Ranking 4 shapes of H₈⁷⁺

Shape I: Sites 1–8 are fixed at (0,0,1), (1,1,1), (1,2,0), (2,0,1), (2,2,1), (3,0,0), (3,1,1) and (4,2,1), in units of 1.4/√2.
Shape II: Sites 1–8 are fixed at (0,1,1), (1,0,1), (2,0,0), (2,0,2), (2,1,1), (2,2,0), (2,2,2) and (3,2,1), in units of 1.4/√2.
Shape III: Sites 1–8 are fixed at (0,0,2), (1,1,0), (1,1,2), (1,2,1), (2,1,1), (2,2,2), (2,3,1) and (3,2,1), in units of 1.4/√2.
Shape IV: Sites 1–8 are fixed at (0,0,0), (0,0,2), (0,1,1), (1,0,1), (1,1,2), (1,2,1), (2,1,1) and (2,2,0), in units of 1.4/√2.
Each site holds a proton. An electron in ℝ³ has H = −½Δ − Σ Zᵢ/rᵢ in atomic units, Zᵢ being the 8 charges and rᵢ its distances to them. How do I, II, III and IV rank by the ground energy E, and by E + U with the nuclear repulsion U?

Bounds are rounded outwards (lower ones down, upper ones up). Differences and the percentage come from the printed bounds.

First, each one's point group, its repulsion, and the upper bound from an atomic orbital exp(−Zᵢrᵢ) on the best site:
I (C₂): U = 10/1.4 + 4/√3.92 + 6/√5.88 + 3/2.8 + 4/√9.8 + 1/√19.6 is in [14.2125, 14.2126]. Site 2 feels the potential 4/1.4 + 1/1.98 + 1/2.42 + 1/3.13 ≈ 4.09, and gives E ≤ −4.13.
II (Cs): U = 11/1.4 + 5/√3.92 + 8/√5.88 + 3/2.8 + 1/√9.8 is in [15.0725, 15.0726]. Site 5 feels the potential 6/1.4 + 1/1.98 ≈ 4.79, and gives E ≤ −4.63.
III (Cs): U = 14/1.4 + 3/√3.92 + 8/√5.88 + 1/2.8 + 2/√13.72 is in [15.7114, 15.7115]. Site 4 feels the potential 5/1.4 + 1/1.98 + 1/2.42 ≈ 4.49, and gives E ≤ −4.42.
IV (Cs): U = 15/1.4 + 3/√3.92 + 8/√5.88 + 1/2.8 + 1/√11.76 is in [16.1774, 16.1775]. Site 3 feels the potential 5/1.4 + 1/1.98 + 1/2.42 ≈ 4.49, and gives E ≤ −4.42.

By Lieb's monotonicity theorem, E can't fall if none of the 28 distances shrinks. No matching of equal nuclei does that for any two of I, II, III and IV.

Write E = −k²/2. Relative to −½Δ + k²/2, each k/rᵢ has the eigenvalue 1/n on the nth shell of Sturmians (hydrogen orbitals with exponent k) about its site. Raising these to 1/(N+1) past shell N can only strengthen the attraction, and dropping them only weaken it, so finite matrices enclose E (Birman–Schwinger). The table has these enclosures, and how many of the 6 pairs they order.
N | I | II | III | IV | by E | by E+U | time
2 | [−6.08, −2.95] | [−6.16, −3.14] | [−6.29, −3.41] | [−6.31, −3.46] | 0 | 0 | 0.2 s
4 | [−4.95, −4.45] | [−5.18, −4.84] | [−5.41, −5.00] | [−5.47, −5.13] | 2 | 5 | 0.2 s
6 | [−4.878, −4.815] | [−5.142, −5.107] | [−5.357, −5.304] | [−5.424, −5.385] | 6 | 6 | 0.4 s
9 | [−4.866, −4.852] | [−5.133, −5.122] | [−5.348, −5.336] | [−5.4150, −5.4050] | 6 | 6 | 3.7 s

With the best bounds above, the differences in E are III − IV in [0.057, 0.079], II − III in [0.203, 0.226] and I − II in [0.256, 0.281]. So IV < III < II < I. The widest enclosure is 2.6% of the least difference between IV and I, 0.539. The single orbitals wrongly put II below III and II below IV. The differences in E + U are II − I in [0.578, 0.605], III − II in [0.412, 0.436] and IV − III in [0.386, 0.410]. So I < II < III < IV.